A particle in a polyiamond of 20 triangles

▲A ▼B ▲C ▼D ▲E ·· ▲F ··
▼G ▲H ▼I ▲J ▼K ▲L ▼M ▲N
·· ▼O ·· ▼P ▲Q ▼R ▲S ▼T

These equilateral triangles of side 1 are joined along their common edges. Bound the lowest eigenvalue λ₁ of the continuum −∇² with hard walls. How much must be known about the higher levels?

Bounds are rounded outwards (lower ones down, upper ones up), and the tabulated levels μ are rounded down and Ritz values up. Gaps come from the printed bounds.

The area is 5√3, so Faber–Krahn gives λ₁ ≥ 2.097. Along the three lattice directions, chord lengths ℓ are at most (4, 3, 3) in I and L; (3, 3, 3) in C, D, Q and R; (4, 3, 2) in H, J, K and M. Each chord costs at least π²/ℓ², |∇ψ|² is 2/3 of the three squared derivatives' sum, and no triangle, listed or not, has a smaller Σ1/ℓ² than the first, so λ₁ ≥ (2π²/3)(1/16 + 1/9 + 1/9) ≥ 1.873.

Crouzeix–Raviart functions are linear on each triangle and match only at edge midpoints. Their lowest level μ obeys μu = 16u − 4s, where s sums u over the other edges of an edge's two triangles. By Collatz–Wielandt, the largest s/u for any positive u on the 23 inner edges bounds μ from below:

edge | u | s | s/u ≤
AB | 18 | 17 + 43 = 60 | 3.334
AG | 17 | 18 + 38 = 56 | 3.295
BC | 43 | 18 + 47 + 78 = 143 | 3.326
CD | 47 | 43 + 78 + 35 = 156 | 3.320
CI | 78 | 43 + 47 + 74 + 96 = 260 | 3.334
DE | 35 | 47 + 69 = 116 | 3.315
EK | 69 | 35 + 99 + 96 = 230 | 3.334
FM | 34 | 74 + 38 = 112 | 3.295
GH | 38 | 17 + 74 + 34 = 125 | 3.290
HI | 74 | 78 + 38 + 34 + 96 = 246 | 3.325
HO | 34 | 38 + 74 = 112 | 3.295
IJ | 96 | 78 + 74 + 99 + 69 = 320 | 3.334
JK | 99 | 69 + 96 + 69 + 96 = 330 | 3.334
JP | 69 | 96 + 99 + 35 = 230 | 3.334
KL | 96 | 69 + 99 + 74 + 78 = 320 | 3.334
LM | 74 | 34 + 96 + 78 + 38 = 246 | 3.325
LR | 78 | 96 + 74 + 47 + 43 = 260 | 3.334
MN | 38 | 34 + 74 + 17 = 125 | 3.290
NT | 17 | 38 + 18 = 56 | 3.295
PQ | 35 | 69 + 47 = 116 | 3.315
QR | 47 | 78 + 35 + 43 = 156 | 3.320
RS | 43 | 78 + 47 + 18 = 143 | 3.326
ST | 18 | 17 + 43 = 60 | 3.334

So μ ≥ 16 − 4×10/3 = 8/3, from AB, CI, EK, IJ, JK, JP, KL, LR and ST. Liu's bound 1/λ₁ ≤ 1/μ + (0.1893h)² allows for what such functions miss on triangles of side h. With h = 1 it gives λ₁ ≥ 2.434. From above, take a continuous piecewise linear ψ with these values on the lattice with h = 1/2, where dots lie on the wall:

     ·   ·   ·   ·   ·       ·
   ·   5   9  11   9   ·   ·   ·
 ·   5  11  16  18  13   ·   4   ·
   ·   6  11  16  20  16  11   6   ·
     ·   4   ·  13  18  16  11   5   ·
       ·   ·   ·   9  11   9   5   ·
         ·       ·   ·   ·   ·   ·

With Σψ² = 3664 and Σψψ′ = 8734 over neighbouring pairs, λ₁ ≤ 32(10992 − 8734)/(10992 + 8734) ≤ 3.663. On finer meshes, the same two methods give:

h | edges | μ | lower | upper | gap/upper | time
1/2 | 106 | 3.0115 | 2.932 | 3.657 | 20% | 10 ms
1/4 | 452 | 3.1542 | 3.132 | 3.393 | 7.7% | 20 ms
1/8 | 1864 | 3.2138 | 3.208 | 3.308 | 3.0% | 30 ms
1/16 | 7568 | 3.2387 | 3.237 | 3.278 | 1.3% | 0.4 s (also bounding λ₂ to λ₅)

The finest mesh also proves λ₂ ≥ ρ = 4.85. For a normalized trial state u of energy Λ < ρ and a field σ with div σ = −Λu, let η² = ∫|σ − ∇u|². Lehmann–Goerisch gives 1/λ₁ ≤ 1/Λ + ρη²/(Λ²(ρ − Λ)).

degree | triangles | η² | lower | upper Λ | gap/upper | time
2 | 80 | 0.073 | 3.09 | 3.31 | 6.6% | 20 ms
4 | 80 | 0.019 | 3.211 | 3.269 | 1.8% | 30 ms
2 | 144, graded | 0.011 | 3.233 | 3.267 | 1.0% | 30 ms
4 | 208, graded | 8.9×10⁻⁵ | 3.25681 | 3.25709 | 0.0086% | 40 ms

Keep degree 4 without grading, whose lowest Ritz values are 3.269, 4.884, 7.586 and 9.897. With n states, ρ must bound level n + 1 and exceed the n-th of these.

n | source of ρ | ρ | λ₁ ≥ | gap/3.269
1 | two equal discs (Krahn–Szegő) | 4.19 | 3.184 | 2.6%
1 | h = 1/2 | 4.43 | 3.197 | 2.2%
1 | h = 1/4 | 4.73 | 3.208 | 1.9%
1 | h = 1/16 | 4.85 | 3.211 | 1.8%
2 | h = 1/16 | 7.57 | 3.235 | 1.0%
4 | h = 1/16 | 12.4 | 3.243 | 0.80%